Ground-state bootstrap of a soft mode with three components

On the whole of ℝ³, with ħ = 1, H = ½(p_x² + p_y² + p_z²) + V and
  V = −(x² + y² + z²) + (x² + y² + z²)² − 0.5(x²y² + x²z² + y²z²) + 2(xy + yz + xz).
Bound the ground energy E₀ on both sides.

Bounds, including derived ones, are rounded outwards (lower ones down, upper ones up). Widths, growth factors and percentages come from the printed numbers, and keep two significant digits.

Expanded, V = x⁴ + 1.5x²y² + 1.5x²z² + y⁴ + 1.5y²z² + z⁴ − x² + 2xy + 2xz − y² + 2yz − z². The ground state is invariant under (x, y, z) → (−x, −y, −z), (y, z) → (z, y) and (x, y) → (y, x). The partial derivatives of V are
  V_x = 4x³ + 3xy² + 3xz² − 2x + 2y + 2z
  V_y = 3x²y + 4y³ + 3yz² + 2x − 2y + 2z
  V_z = 3x²z + 3y²z + 4z³ + 2x + 2y − 2z
Stationarity, ⟨[H, O]⟩ = 0, gives
  O = xp_x: ⟨p_x²⟩ = 4⟨x⁴⟩ + 3⟨x²y²⟩ + 3⟨x²z²⟩ − 2⟨x²⟩ + 2⟨xy⟩ + 2⟨xz⟩
So E₀ = ⟨ε⟩, with ε = 3x⁴ + 4.5x²y² + 4.5x²z² + 3y⁴ + 4.5y²z² + 3z⁴ − 2x² + 4xy + 4xz − 2y² + 4yz − 2z².

Every state has ⟨O†O⟩ ≥ 0, and the ground state also has ⟨O†[H, O]⟩ ≥ 0, as O cannot lower its energy. For O = ∂_x + W, with a polynomial W, these are ⟨P⟩ ≥ 0 and ⟨N⟩ ≥ 0, where
  P = xV_x + W² − W_x, N = ½V_xx − 2WV_x + 0.5|∇W|², and likewise in the other variables.

From below:
  O = ∂_x + 1.4x + 0.6y + 0.6z: P₁ = 4x⁴ + 3x²y² + 3x²z² − 0.04x² + 3.68xy + 3.68xz + 0.36y² + 0.72yz + 0.36z² − 1.4
  O = ∂_y + 0.6x + 1.4y + 0.6z: P₂ = 3x²y² + 4y⁴ + 3y²z² + 0.36x² + 3.68xy + 0.72xz − 0.04y² + 3.68yz + 0.36z² − 1.4
  O = ∂_z + 0.6x + 0.6y + 1.4z: P₃ = 3x²z² + 3y²z² + 4z⁴ + 0.36x² + 0.72xy + 3.68xz + 0.36y² + 3.68yz − 0.04z² − 1.4
  ε − 0.5P₁ − 0.5P₂ − 0.5P₃ = x⁴ + 1.5x²y² + 1.5x²z² + y⁴ + 1.5y²z² + z⁴ − 2.34x² − 0.04xy − 0.04xz − 2.34y² − 0.04yz − 2.34z² + 2.1
This equals 0.37 + vᵀGv, where the positive pivots of G's Gaussian elimination show that it is a sum of squares:
  v = (z², yz, y², xz, xy, x², 1), G = [1, 0, 0.72, 0, 0.02, 0.72, −1.17; 0, 0.06, 0, −0.02, −0.02, 0.02, −0.02; 0.72, 0, 1, 0.02, 0, 0.72, −1.17; 0, −0.02, 0.02, 0.06, −0.02, 0, −0.02; 0.02, −0.02, 0, −0.02, 0.06, 0, −0.02; 0.72, 0.02, 0.72, 0, 0, 1, −1.17; −1.17, −0.02, −1.17, −0.02, −0.02, −1.17, 1.73], pivots ≈ 1.0, 0.060, 0.48, 0.053, 0.040, 0.39, 0.031
Hence E₀ ≥ 0.37.

From above:
  O = ∂_x + 2.6x + 0.2y + 0.2z: N₄ = −20.8x⁴ − 1.6x³y − 1.6x³z − 15.6x²y² − 15.6x²z² − 1.2xy³ − 1.2xy²z − 1.2xyz² − 1.2xz³ + 16.4x² − 9.6xy − 9.6xz + 0.7y² − 1.6yz + 0.7z² + 2.42
  O = ∂_y + 0.2x + 2.6y + 0.2z: N₅ = −1.2x³y − 15.6x²y² − 1.2x²yz − 1.6xy³ − 1.2xyz² − 20.8y⁴ − 1.6y³z − 15.6y²z² − 1.2yz³ + 0.7x² − 9.6xy − 1.6xz + 16.4y² − 9.6yz + 0.7z² + 2.42
  O = ∂_z + 0.2x + 0.2y + 2.6z: N₆ = −1.2x³z − 1.2x²yz − 15.6x²z² − 1.2xy²z − 1.6xz³ − 1.2y³z − 15.6y²z² − 1.6yz³ − 20.8z⁴ + 0.7x² − 1.6xy − 9.6xz + 0.7y² − 9.6yz + 16.4z² + 2.42
  −ε − 0.17N₄ − 0.17N₅ − 0.17N₆ = 0.536x⁴ + 0.476x³y + 0.476x³z + 0.804x²y² + 0.408x²yz + 0.804x²z² + 0.476xy³ + 0.408xy²z + 0.408xyz² + 0.476xz³ + 0.536y⁴ + 0.476y³z + 0.804y²z² + 0.476yz³ + 0.536z⁴ − 1.026x² − 0.464xy − 0.464xz − 1.026y² − 0.464yz − 1.026z² − 1.2342
This equals −1.96 + vᵀGv:
  v = (z², yz, y², xz, xy, x², 1), G = [0.536, 0.238, 0.309, 0.238, 0.104, 0.309, −0.513; 0.238, 0.186, 0.238, 0.1, 0.1, 0.104, −0.232; 0.309, 0.238, 0.536, 0.104, 0.238, 0.309, −0.513; 0.238, 0.1, 0.104, 0.186, 0.1, 0.238, −0.232; 0.104, 0.1, 0.238, 0.1, 0.186, 0.238, −0.232; 0.309, 0.104, 0.309, 0.238, 0.238, 0.536, −0.513; −0.513, −0.232, −0.513, −0.232, −0.232, −0.513, 0.7258], pivots ≈ 0.54, 0.080, 0.23, 0.077, 0.013, 0.026, 0.020
Hence E₀ ≤ 1.96.

Give weight 1 to x, y and z and weight 2 to each momentum. Both conditions, for all O up to a total weight, and stationarity, for products of two such O, form a semidefinite program in the moments. Its least and greatest ⟨H⟩ bound E₀, and its duals are checked exactly. The width between the bounds is relative to the zero-point energy, E₀ − min V ≈ 2.41.

constraints | free moments | lower | upper | width | seconds
⟨V⟩ with position moments only | 6 | −1.1493 | none | — | 0.04
weight 2, without ⟨O†[H, O]⟩ ≥ 0 | 6 | 0.47 | none | — | 0.05
weight 2 (13 operators) | 6 | 0.47 | 1.91 | 0.60 | 0.08
weight 3 (32 operators) | 15 | 1.240 | 1.52 | 0.12 | 0.2
weight 4 (71 operators) | 29 | 1.25982 | 1.271 | 0.0046 | 0.8
weight 5 (140 operators) | 54 | 1.2600226 | 1.260073 | 2.1×10⁻⁵ | 4
weight 6 (259 operators) | 92 | 1.26002378 | 1.26002418 | 1.7×10⁻⁷ | 30

Trial states give E₀ ≤ 1.52 (Hartree product) and E₀ ≤ 1.26002381 (24 oscillator states a variable). The bootstrap's upper bound passes the first at weight 4.

With constraints left out at weight 4, each bound's distance from the opposite end of the best interval, [1.26002378, 1.26002381], grows by the factor in brackets:

restriction | lower | upper
momenta appear in no product | 1.219 (×200) | 1.83 (×52)
no product of two momenta | 1.2584 (×8.0) | 1.275 (×1.4)
no O above weight 2 mixes three variables | 1.25976 (×1.3) | 1.275 (×1.4)
⟨O†O⟩ only without momenta | 1.13 (×640) | 1.40 (×13)
⟨O†O⟩ only to weight 3 | 1.245 (×74) | 1.354 (×8.6)

The same constraints bound other means. The further columns are uncertified.

mean of | certified at weight 4 | a loose optimum at weight 2, without ⟨O†[H, O]⟩ ≥ 0 | Hartree product state
x² | [0.3403, 0.3428] | 0.47 | 0.30
xy | [−0.0759, −0.0743] | −0.14 | 0 within 10⁻⁴
x⁴ | [0.3004, 0.3031] | 0.22 | 0.23
p_x² | [0.8869, 0.8930] | 0.71 | 0.87

The covariance of x and y is in [−0.0759, −0.0743], so they are anticorrelated. The variance of x is at least 0.34, so the dipole sum rule makes its polarizability at least 4 × 0.34² ≥ 0.462. A Gaussian with variances 0.28, 0.28 and 0.28 gives E₀ ≤ 1.558, above the best upper bound by 12% of the zero-point energy.